A two-dimensional exciton with Rashba coupling in both bands

In effective atomic units, H = ½p² + 0.25(σ_xp_y − σ_yp_x) + 0.2(τ_xp_y − τ_yp_x) − 1/r describes the relative motion at zero total momentum, with Pauli matrices σ and τ for the two carriers and no exchange. Enclose E, the second level with J_z = L_z + (σ_z + τ_z)/2 = 0 and even parity under x → −x combined with σ_xτ_x, in the 2D continuum.

Bounds are rounded outwards (lower ones down, upper ones up), and each ε up to which W ≥ 0 is proved is rounded down. Gaps and percentages come from the printed numbers.

The mirror parity makes the two helicities equal, so the couplings add. Without the attraction, H₀ has in this sector the lowest band ½p² − √((0.45p_y)² + (0.45p_x)²). Its minimum is at |p| = 0.45, where the energy is E₀ = −0.45²/2 = −0.10125. Below, a label (m, spin) stands for its normalized projection on the mirror sector, so that m = 0 with ↑↓ has the spinor (|↑↓⟩ + |↓↑⟩)/√2.

Giving 0.295p² to the attraction puts its second level in this sector, n = 3/2, at −(2/9)/0.59. Then the band of H₀ − 0.295p² starts at −0.45²/0.82 = −81/328. Together, E ≥ −0.6236.

To prove E ≥ ε, show that H − ε has at most one negative eigenvalue. For a share t of the kinetic energy, write H − ε = [t(p² + λ²)/2 − 1/r] + W. The bracket is diagonal in the Sturmians, which are Coulomb functions with the common exponent λ and ⟨1/r⟩ = 1. Its entries are tλn − 1, with n = radial nodes + |m| + ½, so only the first few are negative. If W ≥ 0, then W ≥ WP(PWP)⁻¹PW for any projector P (Aronszajn), and with P on a few Sturmians that leaves a finite matrix.

Now P takes all Sturmians with n ≤ N. The upper bound is Rayleigh–Ritz's in the same shells, with its own λ, and both are checked in interval arithmetic.
N | functions | λ | t | lower | upper | gap/binding | seconds, given λ
3/2 | 3 | 0.95 | 0.53 | −0.455 | −0.22 | 0.85 | 0.008
5/2 | 5 | 0.9 | 0.48 | −0.397 | −0.359 | 0.14 | 0.008
9/2 | 9 | 0.9 | 0.467 | −0.37923 | −0.37841 | 0.0030 | 0.009
13/2 | 13 | 0.9 | 0.466 | −0.3789265 | −0.3789144 | 4.4e-5 | 0.009
19/2 | 19 | 0.9 | 0.46 | −0.378922608 | −0.378922591 | 6.1e-8 | 0.008
The binding energy obeys 0.277672591 ≤ E₀ − E ≤ 0.277672608, and relative gaps use its lower end. The earlier lower bound falls short of the best upper one by 88% (shared kinetic energy).

At N = 13/2 and λ = 0.9, a small t leaves more Sturmians with tλn < 1, and a large t makes W ≥ 0 fail sooner:
t | 1/(tλ) | W ≥ 0 is proved up to ε = | lower
0.05 | 22.2 | −0.1269 | none found
0.1 | 11.1 | −0.1530 | none found
0.3 | 3.70 | −0.2662 | −0.378945
0.466 | 2.38 | −0.3784 | −0.3789265
0.73 | 1.52 | −0.6707 | −0.671

The best Ritz function's moments (uncertified) are ⟨1/r⟩ ≈ 0.486, ⟨r⟩ ≈ 2.98, ⟨σ_xp_y − σ_yp_x⟩ ≈ −0.604, ⟨τ_xp_y − τ_yp_x⟩ ≈ −0.604 and ⟨σ·τ⟩ ≈ 1.00. The weights of abs(m) = 0 and 1 are 0.6716 and 0.3284.

Other levels, bounded the same way:
sector | level | lower | upper | level − E ≥ | ≤
J_z = 0, odd mirror parity | 1 | −2.00250 | −2.00249 | −1.62358 | −1.62356
J_z = 1 | 1 | −2.10418 | −2.10417 | −1.72526 | −1.72524
J_z = 2 | 1 | −0.40664 | −0.40663 | −0.02772 | −0.02770
J_z = 0, even mirror parity | 1 | −2.19571 | −2.19570 | −1.81679 | −1.81677

Varying a factor on the coupling:
factor | E₀ | binding at least | at most
0.3 | −0.009113 | 0.23052 | 0.23053
0.7 | −0.04961 | 0.25636 | 0.25637
1 | −0.10125 | 0.27767 | 0.27768
1.4 | −0.1985 | 0.30393 | 0.30395